Casimir inequalities for a spin-(1, ½, 3/2) Heisenberg strip with three sites, six squares and one hexagon per cell

Each cell n ∈ ℤ has spins aₙ, bₙ and cₙ of lengths 1, ½ and 3/2 (ħ = 1), and

H = Σₙ [aₙ·bₙ + aₙ·cₙ + cₙ·aₙ₊₂ + aₙ·aₙ₊₁ + bₙ·bₙ₊₁ + cₙ·cₙ₊₁].

Bound the ground-state energy per cell, e, in exact rationals by adding angular momenta.

Bounds are rounded outwards (lower ones down, upper ones up). The gap and percentages come from the printed bounds, and the one after “at most” is rounded up.

Averaged over n, let x = ⟨aₙ·bₙ⟩, y = ⟨aₙ·cₙ + cₙ·aₙ₊₂⟩/2, z = ⟨aₙ·aₙ₊₁⟩, u = ⟨bₙ·bₙ₊₁⟩ and v = ⟨cₙ·cₙ₊₁⟩, so that e = x + 2y + z + u + v. A block here is two groups of spins, with one coupling inside each and one between them. The pairs in a group of total length A add up to [A(A + 1) − Σs(s + 1)]/2, and groups of lengths A ≥ B have a scalar product in [−B(A + 1), AB]. A block's lowest level, averaged over its images under the lattice's symmetries, is a linear inequality on the means, and a linear program combines these.

Single bonds give x ≥ −1, y ≥ −5/2, z ≥ −2, u ≥ −3/4 and v ≥ −15/4, so e ≥ −1 − 5 − 2 − 3/4 − 15/4 = −25/2 = −12.5.

Blocks of three spins:
- b₂·(b₁ + a₂) ≥ −½×(3/2 + 1), so x + u ≥ −5/4 (the last optimum had −7/4).
- a₃·(c₁ + c₃) ≥ −1×(3 + 1), so y ≥ −2 (was −5/2).
- a₂·(a₁ + a₃) ≥ −1×(2 + 1), so z ≥ −3/2 (was −2).
- c₂·(c₁ + c₃) ≥ −3/2×(3 + 1), so v ≥ −3 (was −15/4).
Then e = (x + u) + 2y + z + v ≥ −5/4 − 4 − 3/2 − 3 = −39/4 = −9.75. An optimal point is x = −1, y = −2, z = −3/2, u = −1/4, v = −3.

Blocks of four spins:
- a₃·(c₁ + b₃ + c₃) ≥ −1×(7/2 + 1), so x + 2y ≥ −9/2 (was −5).
- a₂·(a₁ + b₂ + a₃) ≥ −1×(5/2 + 1), so x + 2z ≥ −7/2 (was −4).
- b₂·(b₁ + a₂ + b₃) ≥ −½×(2 + 1), so x + 2u ≥ −3/2.
- a₃·(c₁ + a₂ + c₃) ≥ −1×(4 + 1), so 2y + z ≥ −5 (was −11/2).
- c₂·(c₁ + a₂ + c₃) ≥ −3/2×(4 + 1), so y + 2v ≥ −15/2 (was −8).
Then e = (1/4)(x + 2y) + (1/4)(x + 2z) + (1/2)(x + 2u) + (1/2)(2y + z) + (1/2)(y + 2v) ≥ −9/8 − 7/8 − 3/4 − 5/2 − 15/4 = −9. An optimal point is x = −5/6, y = −11/6, z = −4/3, u = −1/3, v = −17/6.

Blocks of five spins:
- a₂·(a₁ + b₂ + c₂ + a₃) ≥ −1×(4 + 1), so x + y + 2z ≥ −5 (was −16/3).
- a₃·(c₁ + a₂ + b₃ + c₃) ≥ −1×(9/2 + 1), so x + 2y + z ≥ −11/2 (was −35/6).
- a₃·(c₁ + a₂ + c₃ + a₄) ≥ −1×(5 + 1), so y + z ≥ −3 (was −19/6).
- c₂·(c₁ + a₂ + c₃ + a₄) ≥ −3/2×(5 + 1), so y + v ≥ −9/2 (was −14/3).
Then e = (1/4)(x + y + 2z) + (1/4)(x + 2y + z) + (1/2)(x + 2u) + (1/4)(y + z) + (y + v) ≥ −5/4 − 11/8 − 3/4 − 3/4 − 9/2 = −69/8 = −8.625. An optimal point is x = −3/4, y = −7/4, z = −5/4, u = −3/8, v = −11/4.

Blocks of six spins:
- a₃·(c₁ + a₂ + b₃ + c₃ + a₄) ≥ −1×(11/2 + 1), so x + 2y + 2z ≥ −13/2 (was −27/4).
Then e = (1/2)(x + 2y + 2z) + (1/2)(x + 2u) + (y + v) ≥ −13/4 − 3/4 − 9/2 = −17/2 = −8.5. An optimal point is x = −1/2, y = −3/2, z = −3/2, u = −1/2, v = −3.

All two-group blocks of up to six among nine consecutive spins (ordered a₁, b₁, c₁, a₂, …), with 18 unknowns, stay at −17/2.

From above, take products of blocks in which two groups at full length are coupled to their least total spin. The projection theorem gives the moments, and a bond between blocks has their product. Periods of 1, 2 and 3 cells were searched.
- Single spins, repeated every two cells: point a₁, b₂, c₂ up and b₁, c₁, a₂ down. Then x = −1/2, y = −3/2, z = −1, u = −1/4 and v = −9/4, so e ≤ −7.
- Pairs: nothing lower was found.
- Up to four spins: nothing lower was found.

Numerically, weighted clusters of 8 spins certify e ≥ −8.514 (0.3 s for the best cluster tried), and a matrix-product state of bond dimension 32 certifies e ≤ −8.049 (4 s). The gap between the rational bounds −17/2 and −7 is 1.50, about 19% of |e| ≈ 8.049. By the numerical bounds, the rational lower bound's own error is at most 31% of that gap.

The matrix-product state has x = −0.580, y = −1.696, z = −1.114, u = −0.369 and v = −2.594 (uncertified). Its excess over −17/2, which includes its own error, is the sum of each inequality's slack times its multiplier:

inequality | slack | multiplier | product
x + 2y + 2z ≥ −13/2 | 0.300 | 1/2 | 0.150
x + 2u ≥ −3/2 | 0.182 | 1/2 | 0.091
y + v ≥ −9/2 | 0.210 | 1 | 0.210

These products, from the rounded means, add up to 0.451.

With coupling J on the v bonds, e = x + 2y + z + u + Jv. The inequalities above give:

J | optimal x, y, z, u, v | e ≥
0 to 1 | −1/2, −2, −1, −1/2, −5/2 | −6 − (5/2)J
1 to 4 | −1/2, −3/2, −3/2, −1/2, −3 | −11/2 − 3J